Which excitation classes a density-matrix bound needs: H₃GeSH, (8e, 8o)

The model geometry is Cs, with these bond lengths in Å: Ge–S 2.23; S–H1 1.35; Ge–H2 1.53; Ge–H3, Ge–H4 1.54. Angles: H2–Ge–S 105°, H3–Ge–S 111°, H1–S–Ge 95°. Dihedrals: H3–Ge–S–H1 −61°, H2–Ge–S–H1 180°. H is the Coulomb Hamiltonian of 8 electrons in the 8 natural orbitals of a ¹A′ CASSCF/cc-pVDZ solution, with 22 inner orbitals (16 a′, 6 a″) kept full. This finite model is defined by its integrals in double precision, and its lower bounds say nothing about the continuum.

Orbitals (Cs labels; main atomic weights):
1 (a′): σ(Ge–H); Ge 4s 39%, H3/H4 1s 30%, H2 1s 16%
2 (a′): σ(S–H1); S 3p 35%, H1 1s 25%, Ge 4p 20%
3 (a″): σ(Ge–H3, Ge–H4); H3/H4 1s 59%, Ge 4p 39%
4 (a′): σ(S–H1, Ge–H2); H2 1s 28%, Ge 4p 23%, S 3p 20%
5 (a′): σ*(Ge–H); Ge 4s 40%, H3/H4 1s 35%
6 (a′): σ*(S–H1); H1 1s 47%, S 3p 32%
7 (a″): σ*(Ge–H3, Ge–H4); Ge 4p 53%, H3/H4 1s 39%
8 (a′): σ*(Ge–H2); Ge 4p 47%, H2 1s 25%

The determinant Φ with occupations |22220000⟩ lies at −2475.2087 hartree. E is H's lowest singlet eigenvalue, in millihartree (mEh) from there, and −E will be called the correlation energy. If operators are sorted by whether each index is filled or empty in Φ, which classes tighten the lower bound?

Energy bounds are rounded outwards (lower ones down, upper ones up). The gaps and percentages that follow come from the printed numbers.

⟨H⟩ is linear in the one- and two-electron density matrices (the moments), so its minimum under conditions that every state obeys is a lower bound, here certified in interval arithmetic. The minimizing moments are called the optimum. With annihilators a, occupations n = a†a and their total N, ⟨B†B⟩ ≥ 0 for any linear combination B of monomials aa (D), a†a† (Q) or a†a (G). For aaa (T1) or a†aa (T2), the three-electron terms cancel in ⟨B†B + BB†⟩ ≥ 0. The moments are spin-invariant, and obey the sum rules ⟨X(N − 8)⟩ = ⟨XS_z⟩ = 0 for X = 1 or a†a.

Full CI (924 ¹A′ functions) gives a state Ψ with the leading weights |22220000⟩ 0.956, |12121010⟩ 0.0045, |21210200⟩ 0.0039, |20220200⟩ 0.0037, |22022000⟩ 0.0033, |22020020⟩ 0.0029 and occupations 1.985, 1.978, 1.974, 1.974, 0.030, 0.025, 0.018, 0.018. Ψ proves E ≤ −59.5529 and is numerically exact, so a lower bound's gap to that is its own slack. DQG gives E ≥ −63.27 in 0.9 s, a gap of 3.7171 mEh, or 6.2% of the correlation energy.

Write o for an annihilator on the filled orbitals 1, 2, 3 and 4, and v for one on the empty 5, 6, 7 and 8. The column Φ has ⟨B†B⟩, or ⟨B†B + BB†⟩, in Φ for a monomial B on distinct spin orbitals. Moments are uncertified. Barring one class of monomials from the B of DQG gives:
class | monomials | Φ | E ≥ without it | factor on the gap
oo (D) | C(8,2) = 28 | 1 | −64.15 | ×1.24
ov (D) | 8×8 = 64 | 0 | −63.82 | ×1.15
vv (D) | C(8,2) = 28 | 0 | −64.23 | ×1.26
o†o† (Q) | C(8,2) = 28 | 0 | −64.76 | ×1.40
o†v† (Q) | 8×8 = 64 | 0 | −63.79 | ×1.14
v†v† (Q) | C(8,2) = 28 | 1 | −64.63 | ×1.37
o†o (G) | 8×8 = 64 | 0 | −68.67 | ×2.45
o†v (G) | 8×8 = 64 | 0 | −90.6 | ×8.35
v†o (G) | 8×8 = 64 | 1 | −90.4 | ×8.30
v†v (G) | 8×8 = 64 | 0 | −69.17 | ×2.59

Without vv, the optimum violates D, for example on orbitals 2 [σ(S–H1)], 5 [σ*(Ge–H)] and 6 [σ*(S–H1)]. Take B₁ = a₂↓a₂↑, B₂ = a₆↓a₆↑ and B₃ = a₅↓a₅↑.
rounded mean of | Ψ | optimum
B₁†B₁ = n₂↑n₂↓ | 0.9827 | 0.9839
B₂†B₂ = n₆↑n₆↓ | 0.0101 | 0.0103
B₃†B₃ = n₅↑n₅↓ | 0.0074 | 0.0038
B₁†B₂ = a†₂↑a†₂↓a₆↓a₆↑ | −0.0618 | −0.0611
B₁†B₃ = a†₂↑a†₂↓a₅↓a₅↑ | −0.0161 | −0.0256
B₂†B₃ = a†₆↑a†₆↓a₅↓a₅↑ | 0.0007 | −0.0059
For B = B₁ + 7B₂ + 9B₃, the last column gives ⟨B†B⟩ = 0.9839 + 49×0.0103 + 81×0.0038 − 14×0.0611 − 18×0.0256 − 126×0.0059 = −0.2632, against 1.0102 in Ψ.

Without o†o†, the optimum violates Q, for example on orbitals 1 [σ(Ge–H)], 2 [σ(S–H1)] and 8 [σ*(Ge–H2)]. Take B₁ = a†₈↑a†₈↓, B₂ = a†₂↑a†₂↓ and B₃ = a†₁↑a†₁↓.
rounded mean of | Ψ | optimum
B₁†B₁ = (1−n₈↑)(1−n₈↓) = 1 − n₈↑ − n₈↓ + n₈↑n₈↓ | 0.9858 | 0.9857
B₂†B₂ = (1−n₂↑)(1−n₂↓) = 1 − n₂↑ − n₂↓ + n₂↑n₂↓ | 0.0051 | 0.0048
B₃†B₃ = (1−n₁↑)(1−n₁↓) = 1 − n₁↑ − n₁↓ + n₁↑n₁↓ | 0.0025 | 0.0041
B₁†B₂ = a₈↓a₈↑a†₂↑a†₂↓ = a†₂↑a†₂↓a₈↓a₈↑ | −0.0222 | −0.0448
B₁†B₃ = a₈↓a₈↑a†₁↑a†₁↓ = a†₁↑a†₁↓a₈↓a₈↑ | −0.0195 | −0.0462
B₂†B₃ = a₂↓a₂↑a†₁↑a†₁↓ = a†₁↑a†₁↓a₂↓a₂↑ | 0.0012 | −0.0029
For B = B₁ + 7B₂ + 8B₃, the last column gives ⟨B†B⟩ = 0.9857 + 49×0.0048 + 64×0.0041 − 14×0.0448 − 16×0.0462 − 112×0.0029 = −0.2079, against 0.9073 in Ψ.

Without o†v, the optimum violates G, for example on orbitals 1 [σ(Ge–H)], 3 [σ(Ge–H3, Ge–H4)], 5 [σ*(Ge–H)] and 7 [σ*(Ge–H3, Ge–H4)]. Take B₁ = a†₇↑a₃↑, B₂ = a†₁↑a₅↑ and B₃ = a†₁↓a₅↓.
rounded mean of | Ψ | optimum
B₁†B₁ = n₃↑(1−n₇↑) = n₃↑ − n₃↑n₇↑ | 0.984 | 0.983
B₂†B₂ = (1−n₁↑)n₅↑ = n₅↑ − n₁↑n₅↑ | 0.004 | 0.016
B₃†B₃ = (1−n₁↓)n₅↓ = n₅↓ − n₁↓n₅↓ | 0.004 | 0.016
B₁†B₂ = a†₃↑a₇↑a†₁↑a₅↑ = a†₁↑a†₃↑a₇↑a₅↑ | −0.003 | −0.125
B₁†B₃ = a†₃↑a₇↑a†₁↓a₅↓ = a†₁↓a†₃↑a₇↑a₅↓ | −0.035 | −0.121
B₂†B₃ = a†₅↑a₁↑a†₁↓a₅↓ = −a†₁↓a†₅↑a₅↓a₁↑ | 0.000 | 0.000
For B = B₁ + 3B₂ + 3B₃, the last column gives ⟨B†B⟩ = 0.983 + 9×0.016 + 9×0.016 − 6×0.125 − 6×0.121 + 18×0.000 = −0.205, against 0.828 in Ψ.

Now add one three-index class to DQG. An eigenvalue is the least value of a condition's mean square over B with coefficients of norm 1, here at the DQG optimum (– if above −10⁻⁵).
class | monomials | Φ | eigenvalue | E ≥ | gap closed
ooo (T1) | C(8,3) = 56 | 1 | – | −63.27 | 0%
oov (T1) | C(8,2)×8 = 224 | 0 | −0.0030 | −61.81 | 39%
ovv (T1) | 8×C(8,2) = 224 | 0 | −0.0028 | −61.78 | 40%
vvv (T1) | C(8,3) = 56 | 1 | – | −63.27 | 0%
o†oo (T2) | 8×C(8,2) = 224 | 0 | −0.0023 | −63.25 | 0.5%
o†ov (T2) | 8×8×8 = 512 | 0 | −0.0030 | −61.87 | 38%
o†vv (T2) | 8×C(8,2) = 224 | 1 | – | −63.27 | 0%
v†oo (T2) | 8×C(8,2) = 224 | 1 | – | −63.27 | 0%
v†ov (T2) | 8×8×8 = 512 | 0 | −0.0030 | −61.74 | 41%
v†vv (T2) | 8×C(8,2) = 224 | 0 | −0.0018 | −63.12 | 4.0%

Within v†ov, the DQG optimum violates T2, for example on orbitals 1 [σ(Ge–H)], 3 [σ(Ge–H3, Ge–H4)], 5 [σ*(Ge–H)] and 7 [σ*(Ge–H3, Ge–H4)]. Take B₁ = a†₇↓a₅↑a₁↑, B₂ = a†₅↓a₇↑a₁↑ and B₃ = a†₇↓a₇↑a₃↑ (braces are anticommutators).
rounded mean of | Ψ | DQG
{B₁†, B₁} = n₁↑n₅↑(1−n₇↓) + (1−n₁↑)(1−n₅↑)n₇↓ = n₇↓ + n₁↑n₅↑ − n₁↑n₇↓ − n₅↑n₇↓ | 0.00888 | 0.00804
{B₂†, B₂} = n₁↑(1−n₅↓)n₇↑ + (1−n₁↑)n₅↓(1−n₇↑) | 0.00669 | 0.00423
{B₃†, B₃} = n₃↑n₇↑(1−n₇↓) + (1−n₃↑)(1−n₇↑)n₇↓ | 0.00480 | 0.00348
{B₁†, B₂} = −[n₁↑ + (1−n₁↑)]a†₅↑a†₅↓a₇↓a₇↑ = −a†₅↑a†₅↓a₇↓a₇↑ | −0.00482 | −0.00528
{B₁†, B₃} = [(1−n₇↓) + n₇↓]a†₁↑a†₅↑a₇↑a₃↑ = a†₁↑a†₅↑a₇↑a₃↑ | −0.00313 | −0.00238
{B₂†, B₃} = −[n₇↑ + (1−n₇↑)]a†₁↑a†₇↓a₅↓a₃↑ = −a†₁↑a†₇↓a₅↓a₃↑ | 0.00377 | 0.00360
For B = B₁ + 2B₂ − B₃, the last column gives ⟨B†B + BB†⟩ = 0.00804 + 4×0.00423 + 0.00348 − 4×0.00528 + 2×0.00238 − 4×0.00360 = −0.00232, against 0.01234 in Ψ. Alone, this 3×3 block gains next to nothing.

Two classes in the same B also bring their cross terms. The best six of the 21 pairs within T1 or T2:
pair | their separate shares | E ≥ | gap closed
o†vv with v†ov | 0% and 41% | −60.443 | 76%
ooo with ovv | 0% and 40% | −60.526 | 74%
o†ov with v†oo | 38% and 0% | −60.621 | 71%
oov with vvv | 39% and 0% | −60.677 | 70%
oov with ovv | 39% and 40% | −61.195 | 56%
o†ov with v†ov | 38% and 41% | −61.337 | 52%

Across o†vv and v†ov, the DQG optimum violates T2, for example on orbitals 3 [σ(Ge–H3, Ge–H4)], 5 [σ*(Ge–H)], 7 [σ*(Ge–H3, Ge–H4)] and 8 [σ*(Ge–H2)]. Take B₁ = a†₃↑a₈↑a₇↑, B₂ = a†₃↑a₇↑a₅↑ and B₃ = a†₅↓a₇↑a₃↓.
rounded mean of | Ψ | DQG
{B₁†, B₁} = (1−n₃↑)n₇↑n₈↑ + n₃↑(1−n₇↑)(1−n₈↑) = n₃↑ − n₃↑n₇↑ − n₃↑n₈↑ + n₇↑n₈↑ | 0.9764 | 0.9818
{B₂†, B₂} = (1−n₃↑)n₅↑n₇↑ + n₃↑(1−n₅↑)(1−n₇↑) | 0.9750 | 0.9795
{B₃†, B₃} = n₃↓(1−n₅↓)n₇↑ + (1−n₃↓)n₅↓(1−n₇↑) | 0.0054 | 0.0040
{B₁†, B₂} = −[(1−n₃↑)n₇↑ − n₃↑(1−n₇↑)]a†₈↑a₅↑ = (n₃↑ − n₇↑)a†₈↑a₅↑ | −0.0026 | −0.0024
{B₁†, B₃} = [n₇↑ + (1−n₇↑)]a†₅↓a†₈↑a₃↓a₃↑ = a†₅↓a†₈↑a₃↓a₃↑ | 0.0246 | 0.0261
{B₂†, B₃} = [n₇↑ + (1−n₇↑)]a†₅↑a†₅↓a₃↓a₃↑ = a†₅↑a†₅↓a₃↓a₃↑ | −0.0573 | −0.0601
For B = B₁ − 2B₂ − 29B₃, the last column gives ⟨B†B + BB†⟩ = 0.9818 + 4×0.9795 + 841×0.0040 + 4×0.0024 − 58×0.0261 − 116×0.0601 = −0.2120, against 1.3546 in Ψ. Alone, this 3×3 block gains next to nothing.

Across ooo and ovv, the DQG optimum violates T1, for example on orbitals 3 [σ(Ge–H3, Ge–H4)], 4 [σ(S–H1, Ge–H2)], 5 [σ*(Ge–H)] and 7 [σ*(Ge–H3, Ge–H4)]. Take B₁ = a₄↓a₄↑a₃↑, B₂ = a₅↓a₅↑a₃↑ and B₃ = a₇↓a₇↑a₃↑.
rounded mean of | Ψ | DQG
{B₁†, B₁} = n₃↑n₄↑n₄↓ + (1−n₃↑)(1−n₄↑)(1−n₄↓) = 1 − n₃↑ − n₄↑ − n₄↓ + n₃↑n₄↑ + n₃↑n₄↓ + n₄↑n₄↓ | 0.9682 | 0.9710
{B₂†, B₂} = n₃↑n₅↑n₅↓ + (1−n₃↑)(1−n₅↑)(1−n₅↓) | 0.0080 | 0.0060
{B₃†, B₃} = n₃↑n₇↑n₇↓ + (1−n₃↑)(1−n₇↑)(1−n₇↓) | 0.0060 | 0.0042
{B₁†, B₂} = [n₃↑ + (1−n₃↑)]a†₄↑a†₄↓a₅↓a₅↑ = a†₄↑a†₄↓a₅↓a₅↑ | −0.0331 | −0.0393
{B₁†, B₃} = [n₃↑ + (1−n₃↑)]a†₄↑a†₄↓a₇↓a₇↑ = a†₄↑a†₄↓a₇↓a₇↑ | −0.0099 | 0.0037
{B₂†, B₃} = [n₃↑ + (1−n₃↑)]a†₅↑a†₅↓a₇↓a₇↑ = a†₅↑a†₅↓a₇↓a₇↑ | 0.0048 | 0.0053
For B = B₁ + 14B₂ − 14B₃, the last column gives ⟨B†B + BB†⟩ = 0.9710 + 196×0.0060 + 196×0.0042 − 28×0.0393 − 28×0.0037 − 392×0.0053 = −0.3114, against 1.1810 in Ψ. Alone, this 3×3 block gives E ≥ −63.23, closing 1.1% of the gap.

From the best pair, classes are added according to the eigenvalue that they expose at the last optimum.
added | eigenvalue | spin-adapted operators | E ≥ | gap over −E | DQG gap closed | seconds
o†vv, v†ov | −0.0051 | 280 | −60.443 | 1.5% | 76% | 1.5
o†oo | −0.00086 | 368 | −60.066 | 0.86% | 86% | 1.7
o†ov | −0.00053 | 560 | −59.788 | 0.39% | 94% | 4.2
v†vv | −0.00007 | 648 | −59.6477 | 0.16% | 97% | 6.7
v†oo | −0.00004 | 736 | −59.5707 | 0.030% | 99.5% | 9.7
ooo, oov, ovv, vvv | not calculated | 960 | −59.5707 | 0.030% | 99.5% | 9.1

With 29% of the operators, o†vv and v†ov bring 76% of what all of T1 and T2 bring.